Gap of a frustration-free condensate with 4 modes

N bosons with annihilators a, b, c, d have the Hamiltonian H/N, where H = B₁†B₁ + B₂†B₂ + B₃†B₃ + B₄†B₄ + B₅†B₅ + B₆†B₆ + B₇†B₇ and
B₁ = a² − ab
B₂ = a² − b²
B₃ = ac − ad
B₄ = ac − bc
B₅ = bc − bd
B₆ = c² − cd
B₇ = cd − d²
Bound the least nonzero level Δ as N → ∞.

All bounds are rounded outwards (lower ones down, upper ones up). The percentage width comes from the printed bounds.

H is a sum of positive terms hᵢⱼ, one for each pair of particles. On monomials in the creation operators it acts by differentiation, and is an integer matrix. It conserves n(c) + n(d). Two particles: H = [[4,−1,−2], [−2,1,0], [−2,0,2]] on a²,ab,b²; H = [[2,−1,−1,0], [−1,1,0,0], [−1,0,2,−1], [0,0,−1,1]] on ac,ad,bc,bd; H = [[2,−1,0], [−2,2,−2], [0,−1,2]] on c²,cd,d². So a pair term has norm at most 5.562.

Upper bounds. A condensate φ on which every B vanishes has zero energy. Move one boson to an eigenvector of the weighted sum of ∇B∇Bᵀ/|φ|². That state is an eigenstate of H/N up to an error of order 1/√N, so each nonzero eigenvalue x is at least Δ. A search for condensates with low x gave these examples. By amplitudes a:b:c:d,
1:1:0:0 has [[5,−5,0,0], [−5,5,0,0], [0,0,2,−2], [0,0,−2,2]]/2, x²(x − 2)(x − 5) = 0, so Δ ≤ 2.
0:0:1:1 has [[1,−1,0,0], [−1,1,0,0], [0,0,2,−2], [0,0,−2,2]]/2, x²(x − 1)(x − 2) = 0, so Δ ≤ 1.
1:1:6:6 has [[41,−41,0,0], [−41,41,0,0], [0,0,74,−74], [0,0,−74,74]]/74, x²(37x − 41)(x − 2) = 0, so Δ ≤ 41/37.
1:1:1:1 has [[3,−3,0,0], [−3,3,0,0], [0,0,2,−2], [0,0,−2,2]]/2, x²(x − 2)(x − 3) = 0, so Δ ≤ 2.
1:1:2:2 has [[9,−9,0,0], [−9,9,0,0], [0,0,10,−10], [0,0,−10,10]]/10, x²(5x − 9)(x − 2) = 0, so Δ ≤ 9/5.

Lower bounds. H² sums products of pair terms that coincide (≥ 0), share one particle (T) or are disjoint (R ≥ 0). If T + tR ≥ κH for n particles and some fixed t, averaging over the n-subsets of N particles gives T + tR(n − 3)/(N − 3) ≥ κH(N − 2)/(n − 2). For large N the left side is at most H², so Δ ≥ κ/(n − 2). For n = 3, κ is the least generalized eigenvalue away from the zero mode. On the classes of connected states on which H acts:
a³,a²b,ab²,b³: H = [[12,−2,−2,0], [−6,6,−2,−6], [−6,−2,4,0], [0,−2,0,6]], T = [[102,−22,−16,12], [−66,36,−2,−36], [−48,−2,18,0], [12,−12,0,24]], 3κ³ − 48κ² + 225κ − 320 = 0, κ = 2.818
a²c,a²d,abc,abd,b²c,b²d: H = [[8,−2,−2,0,−2,0], [−2,6,0,−1,0,−2], [−4,0,5,−2,−2,0], [0,−2,−2,3,0,0], [−2,0,−1,0,6,−2], [0,−2,0,0,−2,4]], T = [[46,−22,−15,5,−12,8], [−22,20,5,−4,8,−8], [−30,10,24,−10,−10,2], [10,−8,−10,8,2,0], [−12,8,−5,1,26,−14], [8,−8,1,0,−14,12]], (κ − 2)(90κ⁴ − 1317κ³ + 6239κ² − 10730κ + 5932) = 0, κ = 1.148
ac²,acd,ad²,bc²,bcd,bd²: H = [[6,−2,0,−2,0,0], [−4,5,−4,0,−1,0], [0,−2,4,0,0,0], [−2,0,0,6,−2,0], [0,−1,0,−4,5,−4], [0,0,0,0,−2,4]], T = [[30,−15,6,−16,5,0], [−30,26,−22,10,−6,2], [6,−11,14,0,1,0], [−16,5,0,30,−15,6], [10,−6,2,−30,26,−22], [0,1,0,6,−11,14]], (κ − 2)(κ − 5)(2κ³ − 21κ² + 52κ − 16) = 0, κ = 0.3576
c³,c²d,cd²,d³: H = [[6,−2,0,0], [−6,6,−4,0], [0,−4,6,−6], [0,0,−2,6]], T = [[30,−16,6,0], [−48,42,−32,18], [18,−32,42,−48], [0,6,−16,30]], (κ − 2)(κ − 5)(κ − 8) = 0, κ = 2
So Δ ≥ 0.357.
For n = 4, t = 1, κ is the least generalized eigenvalue away from the zero mode. On the classes of connected states on which H acts:
a⁴,a³b,a²b²,ab³,b⁴: H = [[24,−3,−2,0,0], [−12,15,−4,−6,0], [−12,−6,10,−3,−12], [0,−6,−2,9,0], [0,0,−2,0,12]], T + R = [[504,−90,−44,24,24], [−360,246,−48,−96,48], [−264,−72,136,−18,−192], [96,−96,−12,90,0], [24,12,−32,0,120]], 19κ⁴ − 1010κ³ + 18792κ² − 145512κ + 399056 = 0, κ = 7.104
the 8 states connected to a³c: κ = 4
the 9 states connected to a²c²: κ = 2.313
the 8 states connected to ac³: (κ − 4)(3κ − 28)(3κ − 44)(201κ⁴ − 7504κ³ + 89440κ² − 365056κ + 303424) = 0, κ = 1.102
c⁴,c³d,c²d²,cd³,d⁴: H = [[12,−3,0,0,0], [−12,12,−6,0,0], [0,−9,12,−9,0], [0,0,−6,12,−12], [0,0,0,−3,12]], T + R = [[144,−60,16,0,0], [−240,192,−120,48,0], [96,−180,208,−180,96], [0,48,−120,192,−240], [0,0,16,−60,144]], (κ − 4)(3κ − 28)(3κ − 44)(κ − 20) = 0, κ = 4
So Δ ≥ 0.551.

Lower bounds on Δ as n grows. Knabe's version uses only the n-particle gap ε and the pair term's norm, and the other columns are κ/(n − 2):
n | largest matrix | gap ε of H ≥ | Knabe (ε − 5.562)/(n − 2) | t = 0 | t = 1 | t = 100 | seconds
3 | 6 | 1.527 | none | 0.357 | 0.357 | 0.357 | 0.04
4 | 9 | 2.513 | none | 0.475 | 0.551 | 0.974 | 0.05
5 | 12 | 3.507 | none | 0.548 | 0.654 | 0.987 | 0.07
7 | 20 | 5.503 | none | 0.639 | 0.763 | 0.9941 | 0.08
10 | 36 | 8.501 | 0.367 | 0.718 | 0.839 | 0.9967 | 0.1
15 | 72 | 13.5 | 0.610 | 0.791 | 0.895 | 0.9981 | 0.3
25 | 182 | 23.5 | 0.779 | 0.859 | 0.938 | 0.9989 | 2

So 0.9989 ≤ Δ ≤ 1, a width of 0.11% of the upper bound. A worst state (uncertified) at n = 25, t = 100 has mean composition 2:2:48:48%, against 0:0:50:50% for the best condensate above.